A ladder of bounds on the lowest ¹Σg⁺, ³Σu⁺ and ¹Σu⁺ levels of C₃¹⁶⁺ (line, R = 0.3 bohr)

Two electrons move in the continuum around fixed nuclei: C(1), C(2) and C(3) lie on a line in that order, with spacing R, where R = 0.3. In atomic units Ĥ = h₁ + h₂ + 1/r₁₂, with h = −∇²/2 − 6/r_C(1) − 6/r_C(2) − 6/r_C(3). Energies omit the nuclear repulsion, 2·36/0.3 + 36/0.6 = 300. The point group is D∞h, of whose rotations about the z axis only multiples of 45° are used to sort the states. In each of the sectors ¹Σg⁺ (totally symmetric), ³Σu⁺ (transforming like z) and ¹Σu⁺, the levels are E₀ ≤ E₁ ≤ …, with each multiplet counted once. Enclose E₀.

Bounds are rounded outwards (lower ones and ρ down, upper ones up). Percentage gaps come from the printed numbers.

The simplest bound unites the centres. With the hydrogen-like g_A = −∇²/2 − 18/r_A, h = (1/3)g_C(1) + (1/3)g_C(2) + (1/3)g_C(3), so dropping the repulsion and filling each g's shells gives at least −324 for singlets (1s²) and −202.5 for triplets (1s 2s). The states of h below −7.7 are counted by the eigenvalues above 1 of its Birman–Schwinger kernel. Expanding that in 1950 Sturmians, with a bound on the rest, shows that eigenvalue number 31 is at most 0.958, so there are only 30: 6×σg + 4×σu + 4×πu + 2×πg + 2×δg + δu + φu. Gaussian orbitals |i⟩ approximate those, and 3×σg + 2×σu + πg + 2×πu + δg more allow for correlation. Bounds on their residuals prove h ≥ Σ eᵢ|i⟩⟨i| − 7.7(1 − P), where P projects on all 43. These are the main ones used below, with their radius about the centre of charge, their mean inverse distance from each kind of centre (which shows where they sit) and their e:

orbital | √⟨r²⟩ | ⟨1/r_C(1)⟩ | ⟨1/r_C(2)⟩ | e
1σg | 0.251 | 3.73 | 6.31 | −58.388
1σu | 0.363 | 4.53 | 3.30 | −43.706
2σg | 0.449 | 3.47 | 4.12 | −29.124
3σg | 0.62 | 2.09 | 2.06 | −21.104
2σu | 0.81 | 1.77 | 1.63 | −17.487
3σu | 0.94 | 1.39 | 1.31 | −11.010

¹Σg⁺ has 9·10/2 (σg⊗σg) + 6·7/2 (σu⊗σu) + 6·7/2 (πu⊗πu) + 3·4/2 (πg⊗πg) + 3·4/2 (δg⊗δg) + 1·2/2 (δu⊗δu) + 1·2/2 (φu⊗φu) = 101 configurations. ³Σu⁺ has 9·6 (σg⊗σu) + 6·3 (πu⊗πg) + 3·1 (δg⊗δu) = 75 configurations. ¹Σu⁺ has 9·6 (σg⊗σu) + 6·3 (πu⊗πg) + 3·1 (δg⊗δu) = 75 configurations. Without repulsion a configuration has its bare energy, the sum of its e. A state with an electron outside P is only known to lie above −58.388 − 7.7 = −66.088, a ceiling on every bound from these orbitals. Bazley's projection restores part of the repulsion: by Cauchy–Schwarz, 1/r₁₂ is at least the operator that is (Q r₁₂ Q)⁻¹ on a set Q of configurations and 0 elsewhere, so that replacement lowers every level.

Alone in Q, a configuration is lifted by 1/⟨r₁₂⟩, which is less than its true ⟨1/r₁₂⟩, while the others stay at their bare energies. The lowest few are:

sector | configuration | bare | ⟨r₁₂⟩ | bare + 1/⟨r₁₂⟩ | ⟨1/r₁₂⟩
¹Σg⁺ | (1σg)² | −58.388 − 58.388 = −116.776 | 0.3207 | −113.66 | 4.14
¹Σg⁺ | 1σg 2σg | −58.388 − 29.124 = −87.512 | 0.4473 | −85.28 | 3.54
¹Σg⁺ | (1σu)² | −43.706 − 43.706 = −87.412 | 0.4570 | −85.22 | 3.26
¹Σg⁺ | 1σg 3σg | −58.388 − 21.104 = −79.492 | 0.6215 | −77.88 | 2.06
³Σu⁺ | 1σg 1σu | −58.388 − 43.706 = −102.094 | 0.4832 | −100.02 | 2.38
³Σu⁺ | 1σg 2σu | −58.388 − 17.487 = −75.875 | 0.7948 | −74.62 | 1.50
³Σu⁺ | 1σu 2σg | −43.706 − 29.124 = −72.830 | 0.6256 | −71.23 | 2.04
³Σu⁺ | 1σg 3σu | −58.388 − 11.010 = −69.398 | 0.9094 | −68.30 | 1.30
¹Σu⁺ | 1σg 1σu | −58.388 − 43.706 = −102.094 | 0.3251 | −99.02 | 4.03
¹Σu⁺ | 1σg 2σu | −58.388 − 17.487 = −75.875 | 0.7901 | −74.61 | 1.68
¹Σu⁺ | 1σu 2σg | −43.706 − 29.124 = −72.830 | 0.4005 | −70.33 | 3.53
¹Σu⁺ | 1σg 3σu | −58.388 − 11.010 = −69.398 | 0.9087 | −68.30 | 1.33

With Q made of all configurations of the lowest orbitals (24 s in all), each sector's first two levels are bounded as follows:

orbitals | size of Q in ¹Σg⁺ | E₀ ≥ | E₁ ≥ | size of Q in ³Σu⁺ | E₀ ≥ | E₁ ≥ | size of Q in ¹Σu⁺ | E₀ ≥ | E₁ ≥
1 | 1 | −113.658 | −87.512 | 0 | −102.094 | −75.875 | 0 | −102.094 | −75.875
2 | 2 | −113.531 | −87.512 | 1 | −100.025 | −75.875 | 1 | −99.018 | −75.875
3 | 4 | −113.380 | −85.481 | 2 | −99.905 | −75.875 | 2 | −98.966 | −75.875
5 | 5 | −113.349 | −85.480 | 2 | −99.905 | −75.875 | 2 | −98.966 | −75.875
8 | 9 | −113.325 | −85.477 | 4 | −99.900 | −75.875 | 4 | −98.898 | −75.875
13 | 14 | −113.298 | −85.441 | 8 | −99.871 | −74.593 | 8 | −98.816 | −74.551
18 | 29 | −113.267 | −85.393 | 18 | −99.862 | −74.572 | 18 | −98.795 | −74.530
30 | 49 | −113.245 | −85.367 | 34 | −99.849 | −74.523 | 34 | −98.764 | −74.474
36 | 69 | −113.194 | −85.311 | 52 | −99.817 | −74.494 | 52 | −98.595 | −74.422
43 | 101 | −112.987 | −85.138 | 75 | −99.764 | −74.426 | 75 | −98.418 | −74.314

For a normalized ψ of K symmetrized correlated Gaussians, λ = ⟨Ĥ⟩ is an upper bound and r = (Ĥ − λ)ψ is the residual. If λ < ρ ≤ E₁, then (Ĥ − E₀)(Ĥ − ρ) ≥ 0, which gives Temple's E₀ ≥ λ − ‖r‖²/(ρ − λ). Even with half its kinetic energy, h is certified to stay above −79. So with T the electrons' kinetic energy and any s > 0, Ĥ + c ≥ (T + s)/2 for c = 158 + s/2. Dividing the product by Ĥ + c discounts the residual's short wavelengths, and gives the weighted bound E₀ ≥ λ − μ(ρ + c)/(ρ − λ) for a certified μ ≥ 2⟨r|(T + s)⁻¹|r⟩. Both norms are rounded up far enough to cover the rounding of λ.

¹Σg⁺ has ρ = −85.14, s = 20 and c = 168:

K | λ | ‖r‖² | μ | Temple's bound | weighted bound | seconds
4 | −112.079 | 797 | 1.33 | −141.7 | −116.170 | 0.1
8 | −112.557 | 527 | 0.427 | −131.8 | −113.848 | 0.3
16 | −112.706 | 276 | 0.0838 | −122.8 | −112.958 | 0.6
32 | −112.7339 | 139 | 0.0131 | −117.78 | −112.7733 | 1.4
64 | −112.73834 | 43.7 | 0.000919 | −114.33 | −112.74110 | 4.2
128 | −112.738649 | 14.9 | 5.68×10⁻⁵ | −113.279 | −112.738820 | 14
256 | −112.7386660 | 7.87 | 7.93×10⁻⁶ | −113.024 | −112.7386899 | 49

In the last row ρ − λ = 27.5986660, so the weighted bound subtracts 7.93×10⁻⁶·82.86/27.5986660 ≤ 0.0000239.

³Σu⁺ has ρ = −74.43, s = 50 and c = 183:

K | λ | ‖r‖² | μ | Temple's bound | weighted bound | seconds
4 | −99.023 | 825 | 1.35 | −132.6 | −104.983 | 0.09
8 | −99.545 | 567 | 0.409 | −122.2 | −101.314 | 0.2
16 | −99.699 | 262 | 0.0687 | −110.1 | −99.995 | 0.6
32 | −99.7250 | 124 | 0.00880 | −104.63 | −99.7628 | 1.2
64 | −99.72833 | 44.3 | 0.000720 | −101.48 | −99.73142 | 3.9
128 | −99.728576 | 15.2 | 5.51×10⁻⁵ | −100.330 | −99.728813 | 13
256 | −99.7285933 | 9.06 | 8.90×10⁻⁶ | −100.087 | −99.7286315 | 49

In the last row ρ − λ = 25.2985933, so the weighted bound subtracts 8.90×10⁻⁶·108.57/25.2985933 ≤ 0.0000382.

¹Σu⁺ has ρ = −74.32, s = 50 and c = 183:

K | λ | ‖r‖² | μ | Temple's bound | weighted bound | seconds
4 | −97.411 | 838 | 1.42 | −133.8 | −104.095 | 0.1
8 | −97.972 | 573 | 0.412 | −122.2 | −99.866 | 0.3
16 | −98.116 | 306 | 0.0934 | −111.0 | −98.543 | 0.6
32 | −98.1535 | 128 | 0.0118 | −103.53 | −98.2074 | 1.3
64 | −98.15803 | 45.8 | 0.000960 | −100.08 | −98.16241 | 4.0
128 | −98.158383 | 16.0 | 6.49×10⁻⁵ | −98.830 | −98.158679 | 13
256 | −98.1584034 | 7.85 | 1.10×10⁻⁵ | −98.488 | −98.1584536 | 46

In the last row ρ − λ = 23.8384034, so the weighted bound subtracts 1.10×10⁻⁵·108.68/23.8384034 ≤ 0.0000502.

Here are the lower bounds together. In brackets is each one's gap to the best upper bound, relative to the ionization energy (the ion's ground energy, from a separate trial function, less this level's upper bound: −58.383 + 112.738 = 54.355 for ¹Σg⁺, −58.383 + 99.728 = 41.345 for ³Σu⁺, −58.383 + 98.158 = 39.775 for ¹Σu⁺).

method | ¹Σg⁺ | ³Σu⁺ | ¹Σu⁺
united centres | −324 (389%) | −202.5 (249%) | −324 (568%)
bare | −116.776 (7.4%) | −102.094 (5.7%) | −102.094 (9.9%)
Bazley, one configuration | −113.658 (1.7%) | −100.025 (0.72%) | −99.018 (2.2%)
Bazley, 43 orbitals | −112.987 (0.46%) | −99.764 (0.086%) | −98.418 (0.65%)
Temple | −113.024 (0.52%) | −100.087 (0.87%) | −98.488 (0.83%)
weighted | −112.7386899 (0.000044%) | −99.7286315 (0.000092%) | −98.1584536 (0.00013%)
E₀ ∈ | [−112.7386899, −112.7386660] | [−99.7286315, −99.7285933] | [−98.1584536, −98.1584034]

³Σu⁺ − ¹Σg⁺ is in [13.0100345, 13.0100966], and the first row whose bound on ³Σu⁺ proves that order is "bare". ¹Σu⁺ − ¹Σg⁺ is in [14.5802124, 14.5802865], and the first row whose bound on ¹Σu⁺ proves that order is "bare". Adding 300 for the centres puts ¹Σg⁺ above 187.261, at least 223.261 above separated ground-state C⁵⁺ + C⁵⁺ + C⁶⁺ (−18 − 18 = −36). Adding 300 for the centres puts ³Σu⁺ above 200.271, at least 236.271 above separated ground-state C⁵⁺ + C⁵⁺ + C⁶⁺. The lowest triplet is ³Σu⁺, as the same methods give ³Σg⁺ ≥ −85.150, ³Πu ≥ −83.839, ³Πg ≥ −74.748 and at least −72.383 in every other sector. The last trial functions have these means, which are not bounds (Σ runs over the electrons, and equivalent centres are averaged):

state | kinetic energy | r₁₂ | 1/r₁₂ | Σ1/r_C(1) | Σ1/r_C(2)
¹Σg⁺ | 46.544 | 0.337 | 3.913 | 7.475 | 12.249
³Σu⁺ | 53.721 | 0.492 | 2.332 | 8.252 | 9.461
¹Σu⁺ | 53.007 | 0.340 | 3.824 | 8.105 | 9.621